Sum-rule bounds on the polarizability of H₂NAl

H₂NAl is planar (yz), with N–Al in that order along the twofold axis z. It has N–H = 1.02 Å, N–Al = 1.81 Å and ∠HNAl = 126°. Ĥ is the Coulomb Hamiltonian of 8 electrons (14 more are frozen) in 8 orbitals: 2b₂² 6a₁² 2b₁² 7a₁² of Hartree–Fock (RHF) in aug-cc-pVDZ, and the 4 virtual combinations spanning their coupled response to an electric field along y. Its rounded integrals define a finite-basis problem, not the continuum one. Energies are in Eh, with totals counted from E(RHF) = −297.553 Eh. The Fock levels are 2b₂ −0.626 (57% on N), 6a₁ −0.581 (63% on N), 2b₁ −0.392 (92% on N), 7a₁ −0.301 (90% on Al), v₁ 0.045, v₂ 0.236, v₃ 0.267 and v₄ 0.276. Percentages are uncertified weights of orbitals on sets of like atoms and, below, of vectors in excitations i → a of the RHF determinant (only the largest are listed).

ψ is the lowest of 480 ¹A₁ states (in C₂v). An excited state n, at ω above it, has strength s = |⟨n|Y|ψ⟩|², where Y sums the electrons' coordinates. Bound α_yy = 2Σs/ω in atomic units, from the sums m_k = Σsωᵏ, which are expectation values in ψ, and a sharp floor under ω. Bounds are rounded outwards. Widths are taken from the printed bounds; other table entries, intermediate steps and diagnostics use unrounded values.

Y takes ψ into 444 excited ¹B₂ states, as 48% 7a₁ → v₁, 22% 2b₂ → v₂ and 13% 2b₁ → v₄. The lowest (99% 7a₁ → v₁) has ω ≥ Δ = 0.185. Both ψ and Δ come from an untimed diagonalization, and are then verified. The sums are m₀ = 7.73048, m₁ = 3.04727, m₂ = 1.48241 and m₃ = 0.821122. Putting every ω at Δ gives Unsöld's α_yy ≤ 2m₀/Δ = 15.461/0.185 ≈ 83.6. The mean is a₁ = m₁/m₀ = 0.39419, so by convexity α_yy ≥ 15.461/0.39419 ≈ 39.2. With the variance b₁² = m₂/m₀ − a₁² ≈ 0.03638, the worst case is a 2×2 matrix with elements a₁, b₁ and a* that has one level at Δ. That needs a* = 0.185 + 0.03638/(0.39419 − 0.185) ≈ 0.3589, so α_yy ≤ 15.461/(0.39419 − 0.03638/0.3589) ≈ 52.8. From m₃ the true element is a₂ ≈ 0.4478, and 15.461/(0.39419 − 0.03638/0.4478) ≈ 49.4 is a lower bound again. In general the sums through m_2k fix k Lanczos steps, and α_yy = 2m₀/(a₁ − b₁²/(a₂ − b₂²/…)). As the derivatives of 1/ω alternate in sign, this is too low when cut off after a_k (Gauss), and too high when closed by the a* that puts a pole at Δ (Radau):
k | a_k | b_k | a* | α_yy ≥ | ≤ | width/middle
1 | 0.3942 | 0.1907 | 0.3589 | 39.2 | 52.8 | 30%
2 | 0.4478 | 0.2698 | 1.004 | 49.4 | 52.1 | 5.3%
3 | 1.205 | 0.3947 | 0.9594 | 51.48 | 51.90 | 0.81%
4 | 1.605 | 0.7883 | 1.147 | 51.71 | 51.85 | 0.27%
5 | 1.706 | 1.074 | 2.249 | 51.786 | 51.837 | 0.098%
6 | 2.647 | 0.8492 | 1.994 | 51.825 | 51.836 | 0.021%

The 6 steps take 1 ms. At k = 2, Gauss puts the rounded strengths 4.403 at 0.228 and 3.327 at 0.614, and Radau 3.313 at 0.185, 4.335 at 0.540 and 0.083 at 1.121. The uncertified spectrum's main lines are 3.24 at 0.185 (99% 7a₁ → v₁), 0.986 at 0.436 (59% 6a₁ → v₁) and 2.84 at 0.579 (52% 6a₁ → v₃). Radau's pole at Δ gives 69% of its bound, and the real level 67% of α_yy. The upper side has 6.9% of the unrounded slack. The oscillator strengths sum to 2m₁ = 6.09, against 8 active electrons.

For comparison, coupled Hartree–Fock with all electrons and all of aug-cc-pVDZ gives α_yy = 55.5 (uncertified). At a frequency ν < 0.185, 2/ω becomes 1/(ω − ν) + 1/(ω + ν). At k = 6, the ν² coefficient of α_yy lies in [1080.1, 1083.2], and α_yy(ν) in:
ν | k = 1 | k = 2 | k = 6
0.056 | [40.0, 56.8] | [51.9, 55.8] | [55.534, 55.557]
0.11 | [42.5, 74.2] | [61.4, 72.3] | [71.59, 71.73]
0.17 | [48.1, 260.2] | [98.2, 248.2] | [235.4, 243.2]

Changing N–Al from 1.81 Å, with new orbitals:
N–Al | Δ | m₀ | a₁ | b₁ | α_yy at k = 1 | at k = 6
1.60 Å | 0.179 | 7.744 | 0.3857 | 0.206 | [40.1, 56.3] | [55.335, 55.351]
2.10 Å | 0.192 | 7.761 | 0.4015 | 0.169 | [38.6, 49.4] | [48.124, 48.138]
2.40 Å | 0.195 | 7.815 | 0.4034 | 0.148 | [38.7, 47.3] | [45.698, 45.718]
2.90 Å | 0.179 | 7.891 | 0.3962 | 0.120 | [39.8, 46.8] | [44.167, 44.197]

So α_yy falls at each step from 1.60 Å to 2.90 Å.